The order of the levels of a sum of two powers

In the continuum in three dimensions, H = −∇² + V(r) (ħ = 1, mass ½), with V(r) = r − 0.2/√r. A level's label starts with its number of radial nodes plus one. In what order do the lowest levels come, and how short a proof does each step have?

Bounds are rounded outwards (lower ones down, upper ones up), and each staircase's heights away from the curve that it bounds, sometimes with an extra margin. Gaps between levels come from the printed numbers.

At a fixed energy ε, w = √r times the radial function obeys w″ = Qw in the variable ln r, with Q = (ℓ + ½)² + r²(V − ε). By Sturm's theorem its zeros count the sector's levels below ε, and raising Q can only remove zeros. So a staircase above Q can prove that one level is below ε, and a staircase below Q that the next is above. The table lists consecutive levels from a validated integration, with the running number of states, not counting spin. It then gives the uncertified kinetic energy, the gap to the next level, between the middles of their intervals and relative to the lower one's kinetic energy, a separating ε, and the fewest steps found for the two staircases, with at most 60 each and round radii.

level | E between | states | ⟨T⟩ | gap | ε | steps
1s | 2.1617 and 2.1618 | 1 | 0.809 | 131% | 2.7 | 7 + 3
1p | 3.220 and 3.221 | 4 | 1.14 | 64% | 3.6 | 8 + 12
2s | 3.947 and 3.948 | 5 | 1.39 | 13% | 4.07 | 51 + 31
1d | 4.124 and 4.125 | 10 | 1.44 | 44% | 4.4 | 9 + 10
2p | 4.761 and 4.762 | 13 | 1.65 | 11% | 4.89 | 36 + 32
1f | 4.938 and 4.939 | 20 | 1.70 | 27% | 5.1 | 13 + 22
3s | 5.397 and 5.398 | 21 | 1.86 | 6.5% | – | none found
2d | 5.518 and 5.519 | 26 | 1.90 | 9.1% | 5.64 | 33 + 28
1g | 5.690 and 5.691 | 35 | 1.95 | – | – | –

Three of these pairs of staircases are written out below. On a step of height ±k², let a be k times its length in ln r. Then y = w′/w becomes k(y + k tanh a)/(k + y tanh a) for +k², and k(y − k tan a)/(k + y tan a) for −k². A finite first step starts w at y = k, and the last step adds a zero if it's entered with y < −k. A wall is an infinitely high step, which starts w at zero or ends the count. Each row gives the radius where a step ends, its height (proved in interval arithmetic), a, the new y and the zeros so far. The proof itself uses unrounded a and y.

For 1p < 3.6, Q = 2.25 − 0.2r^(3/2) − 3.6r² + r³, and a staircase above Q must give at least one zero:
r | height | a | y | zeros
0.88 | 2.26 | – | 1.503 | 0
1.25 | −0.02 | 0.04964 | 0.9792 | 0
1.55 | −1.7 | 0.2805 | 0.4963 | 0
1.9 | −3.06 | 0.3562 | −0.1398 | 0
2.95 | −4.41 | 0.9239 | −3.202 | 0
3.6 | 0.89 | 0.1879 | −8.186 | 0
5.1 | 38.97 | 2.174 | 7.567 | 1
∞ | wall | – | – | 1

For 2s > 3.6, Q = 0.25 − 0.2r^(3/2) − 3.6r² + r³, and a staircase below Q must give at most one zero:
r | height | a | y | zeros
0.175 | 0.13 | – | 0.3606 | 0
0.33 | −0.15 | 0.2457 | 0.2136 | 0
0.47 | −0.51 | 0.2525 | 0.02720 | 0
0.62 | −1 | 0.2770 | −0.2551 | 0
0.78 | −1.61 | 0.2913 | −0.6763 | 0
0.97 | −2.42 | 0.3391 | −1.447 | 0
1.25 | −3.71 | 0.4885 | −4.112 | 0
3.2 | −7.43 | 2.562 | −1.172 | 1
3.7 | −5 | 0.3246 | −2.337 | 1
4.3 | 0.19 | 0.06551 | −3.556 | 1
5.3 | 11.4 | 0.7060 | −4.179 | 1
∞ | 45.56 | – | k ≈ 6.750 | 1

For 1d < 4.4, Q = 6.25 − 0.2r^(3/2) − 4.4r² + r³, and a staircase above Q must give at least one zero:
r | height | a | y | zeros
1.2 | 6.26 | – | 2.502 | 0
1.65 | 1.38 | 0.3741 | 1.659 | 0
2 | −1.66 | 0.2479 | 1.005 | 0
2.4 | −3.91 | 0.3605 | 0.2180 | 0
3.5 | −6.01 | 0.9249 | −2.715 | 0
4 | −1.74 | 0.1761 | −4.654 | 0
4.7 | 10.84 | 0.5310 | −9.759 | 0
6.2 | 72.36 | 2.356 | 11.07 | 1
∞ | wall | – | – | 1

For 2p > 4.4, Q = 2.25 − 0.2r^(3/2) − 4.4r² + r³, and a staircase below Q must give at most one zero:
r | height | a | y | zeros
0.57 | 0.9 | – | 0.9487 | 0
0.87 | −0.6 | 0.3275 | 0.4841 | 0
1.15 | −2.3 | 0.4232 | −0.1740 | 0
1.4 | −4 | 0.3934 | −1.042 | 0
1.75 | −6.4 | 0.5645 | −3.576 | 0
3.9 | −11.4 | 2.706 | −1.342 | 1
4.5 | −6.9 | 0.3759 | −2.979 | 1
5.2 | 2.3 | 0.2193 | −4.603 | 1
8.7 | 21.5 | 2.386 | −1.823 | 1
∞ | 322.5 | – | k ≈ 17.96 | 1

For 1f < 5.1, Q = 12.25 − 0.2r^(3/2) − 5.1r² + r³, and a staircase above Q must give at least one zero:
r | height | a | y | zeros
1.4 | 12.26 | – | 3.501 | 0
1.8 | 4.67 | 0.5431 | 2.536 | 0
2.1 | 1.08 | 0.1602 | 1.947 | 0
2.4 | −1.58 | 0.1678 | 1.373 | 0
2.65 | −4.04 | 0.1992 | 0.8504 | 0
2.95 | −5.81 | 0.2585 | 0.1948 | 0
3.9 | −7.47 | 0.7630 | −2.264 | 0
4.2 | −5.34 | 0.1713 | −3.207 | 0
4.6 | −0.3 | 0.04983 | −4.569 | 0
5 | 7.52 | 0.2287 | −6.319 | 0
5.6 | 25.28 | 0.5698 | −10.58 | 0
6.9 | 94.33 | 2.028 | 23.01 | 1
∞ | wall | – | – | 1

For 3s > 5.1, Q = 0.25 − 0.2r^(3/2) − 5.1r² + r³, and a staircase below Q must give at most two zeros:
r | height | a | y | zeros
0.091 | 0.2 | – | 0.4472 | 0
0.165 | 0.1 | 0.1882 | 0.4006 | 0
0.29 | −0.2 | 0.2522 | 0.2319 | 0
0.38 | −0.5 | 0.1911 | 0.08939 | 0
0.46 | −0.8 | 0.1709 | −0.06386 | 0
0.54 | −1.2 | 0.1756 | −0.2610 | 0
0.61 | −1.6 | 0.1542 | −0.4727 | 0
0.71 | −2.1 | 0.2200 | −0.8594 | 0
0.85 | −3 | 0.3117 | −1.687 | 0
0.99 | −4 | 0.3049 | −3.155 | 0
1.2 | −5.7 | 0.4593 | −12.51 | 0
1.8 | −11 | 1.345 | 1.749 | 1
2.05 | −13.2 | 0.4725 | −0.08701 | 1
2.25 | −14.9 | 0.3593 | −1.550 | 1
2.55 | −17.2 | 0.5191 | −4.984 | 1
4.2 | −20.7 | 2.270 | 0.1839 | 2
4.6 | −17.4 | 0.3795 | −1.454 | 2
4.9 | −12.4 | 0.2225 | −2.483 | 2
5.3 | −6.8 | 0.2046 | −3.768 | 2
5.7 | 3.4 | 0.1342 | −4.842 | 2
6.4 | 17 | 0.4776 | −6.295 | 2
∞ | 50.2 | – | k ≈ 7.085 | 2